Ground-state phase diagram of the Ising model on the square-octagon lattice

The infinite square-octagon lattice consists of the integer points (x, y) with exactly one coordinate divisible by 3, with metric R² = x² + y². Each site has a spin σ = ±1, and H = Σ J σᵢσⱼ, counting each pair once, with couplings labelled by symmetry class.

class | R² | example | pairs per site
1 | 1 | (1,0) to (2,0) | 1/2
2 | 2 | (1,0) to (0,1) | 1
3 | 4 | (−1,0) to (1,0) | 1/2
6′ | 9 | (0,1) to (3,1) | 1

Bound the ground-state energy per site, E₀, for all real J₁, J₂, J₃ and J₆′.

With spatial averages C = ⟨σᵢσⱼ⟩, the energy per site is E = (1/2)J₁C₁ + J₂C₂ + (1/2)J₃C₃ + J₆′C₆′. An inequality that holds in every state of a small cluster can be averaged over all the cluster's symmetry images. That makes it a linear constraint on these moments in any configuration, periodic or not. Below, a, b, c, … are the values on a cluster's sites, in order, and brackets give the classes of their pairs.

On the right triangle a (−1,0), b (1,0), c (0,1) [ac, bc in class 2; ab in 3], ⟨(a+b−c)²⟩ = 3 − 4C₂ + 2C₃ ≥ 1, as the sum is odd, so L₁ = 1 − 2C₂ + C₃ ≥ 0.
On the sites of L₁, (a+b+c)² ≥ 1 gives L₂ = 1 + 2C₂ + C₃ ≥ 0.
On the 4-site cluster a (1,0), b (2,0), c (3,1), d (0,1) [ab in 1; bc, da in 2; cd in 6′], one of a = b, b = c, c ≠ d, d = a must fail. Their failure rates obey (1 − C₁)/2 + 2(1 − C₂)/2 + (1 + C₆′)/2 ≥ 1, or L₃ = 2 − C₁ − 2C₂ + C₆′ ≥ 0.
On the sites of L₃, one of a = b, b ≠ c, c ≠ d, d ≠ a must fail. Their failure rates obey (1 − C₁)/2 + 2(1 + C₂)/2 + (1 + C₆′)/2 ≥ 1, or L₄ = 2 − C₁ + 2C₂ + C₆′ ≥ 0.
On a (1,0), b (0,1), c (3,1), d (2,0) [da in 1; ab, cd in 2; bc in 6′], one of a = b, b = c, c = d, d ≠ a must fail. Their failure rates obey 2(1 − C₂)/2 + (1 − C₆′)/2 + (1 + C₁)/2 ≥ 1, or L₅ = 2 + C₁ − 2C₂ − C₆′ ≥ 0.
On a (3,1), b (0,1), c (1,0), d (2,0) [cd in 1; bc, da in 2; ab in 6′], one of a = b, b ≠ c, c ≠ d, d ≠ a must fail. Their failure rates obey (1 − C₆′)/2 + 2(1 + C₂)/2 + (1 + C₁)/2 ≥ 1, or L₆ = 2 + C₁ + 2C₂ − C₆′ ≥ 0.

These, with the obvious 1 + C₁ ≥ 0, 1 − C₁ ≥ 0, 1 − C₃ ≥ 0, 1 + C₆′ ≥ 0 and 1 − C₆′ ≥ 0, enclose a polytope with 10 vertices. As E is linear, its least value at a vertex bounds E₀ from below.

vertex | k with Lₖ = 0 | C₁ | C₂ | C₃ | C₆′ | E
I | 1, 3, 5 | 1 | 1 | 1 | 1 | (J₁ + 2J₂ + J₃ + 2J₆′)/2
II | 2, 4, 6 | 1 | −1 | 1 | 1 | (J₁ − 2J₂ + J₃ + 2J₆′)/2
III | 1, 2, 5, 6 | −1 | 0 | −1 | 1 | (2J₆′ − J₁ − J₃)/2
IV | 1, 2, 3, 4 | 1 | 0 | −1 | −1 | (J₁ − J₃ − 2J₆′)/2
V | 1, 3, 5 | −1 | 1 | 1 | −1 | (2J₂ + J₃ − J₁ − 2J₆′)/2
VI | 2, 4, 6 | −1 | −1 | 1 | −1 | (J₃ − J₁ − 2J₂ − 2J₆′)/2
VII | 3, 4 | 1 | 0 | 1 | −1 | (J₁ + J₃ − 2J₆′)/2
VIII | 1, 2 | 1 | 0 | −1 | 1 | (J₁ − J₃ + 2J₆′)/2
IX | 5, 6 | −1 | 0 | 1 | 1 | (J₃ + 2J₆′ − J₁)/2
X | 1, 2 | −1 | 0 | −1 | −1 | (−J₁ − J₃ − 2J₆′)/2

Periodic structures realize these:
I: σ = +1 everywhere.
II: σ = −1 only where x ≡ 1, 2 mod 3 (4-site cell).
III: σ = −1 only where x + y ≡ 1 mod 3 (4-site cell).
IV: σ = −1 only where x − y ≡ 1, 2 mod 6 (8-site cell).
V: σ = −1 only where x + y ≡ 0 mod 2 (8-site cell).
VI: σ = −1 only where 3x + y ≡ 0, 1, 5 mod 6 (8-site cell).
VII: σ = −1 only at (0,−1), (−1,0), (1,0), (2,0), (4,0), (0,1), (0,2), (0,4), with periods (6,0), (0,6) (16-site cell).
VIII: σ = −1 only at (1,0), (2,0), (0,1), (3,1), (0,2), (3,2), (1,3), (2,3), with periods (6,0), (0,6) (16-site cell).
IX: σ = −1 only at (0,−1), (3,−1), (−1,0), (1,0), (0,1), (3,1), (−1,3), (1,3), with periods (6,0), (0,6) (16-site cell).
X: σ = −1 only at (3,−1), (1,0), (4,0), (0,1), (3,2), (−1,3), (2,3), (0,4), with periods (6,0), (0,6) (16-site cell).

As all 10 are realized, the bound is always exact. A realized vertex is a ground state wherever no adjacent vertex (in brackets) is lower, for example:
VIII: J₂ + J₃ ≥ 0 (I), J₃ ≥ J₂ (II), J₁ ≤ 0 (III), J₆′ ≤ 0 (IV).
IX: J₁ + J₂ ≥ 0 (I), J₁ ≥ J₂ (II), J₃ ≤ 0 (III), J₂ ≥ 2J₆′ (V), J₂ + 2J₆′ ≤ 0 (VI).
X: J₆′ ≥ 0 (III), J₁ ≥ 0 (IV), J₂ + J₃ ≥ 0 (V), J₃ ≥ J₂ (VI).

The last table starts from the box in which each moment has its own range, and admits the Lₖ by cluster size. It counts the region's vertices and those that a structure realizes. The searches whose results were kept took 0.4 s.

inequalities | vertices | realized | relative volume
none | 16 | 4 | 2.40
up to 3 sites | 12 | 8 | 1.20
up to 4 sites | 10 | 10 | 1.00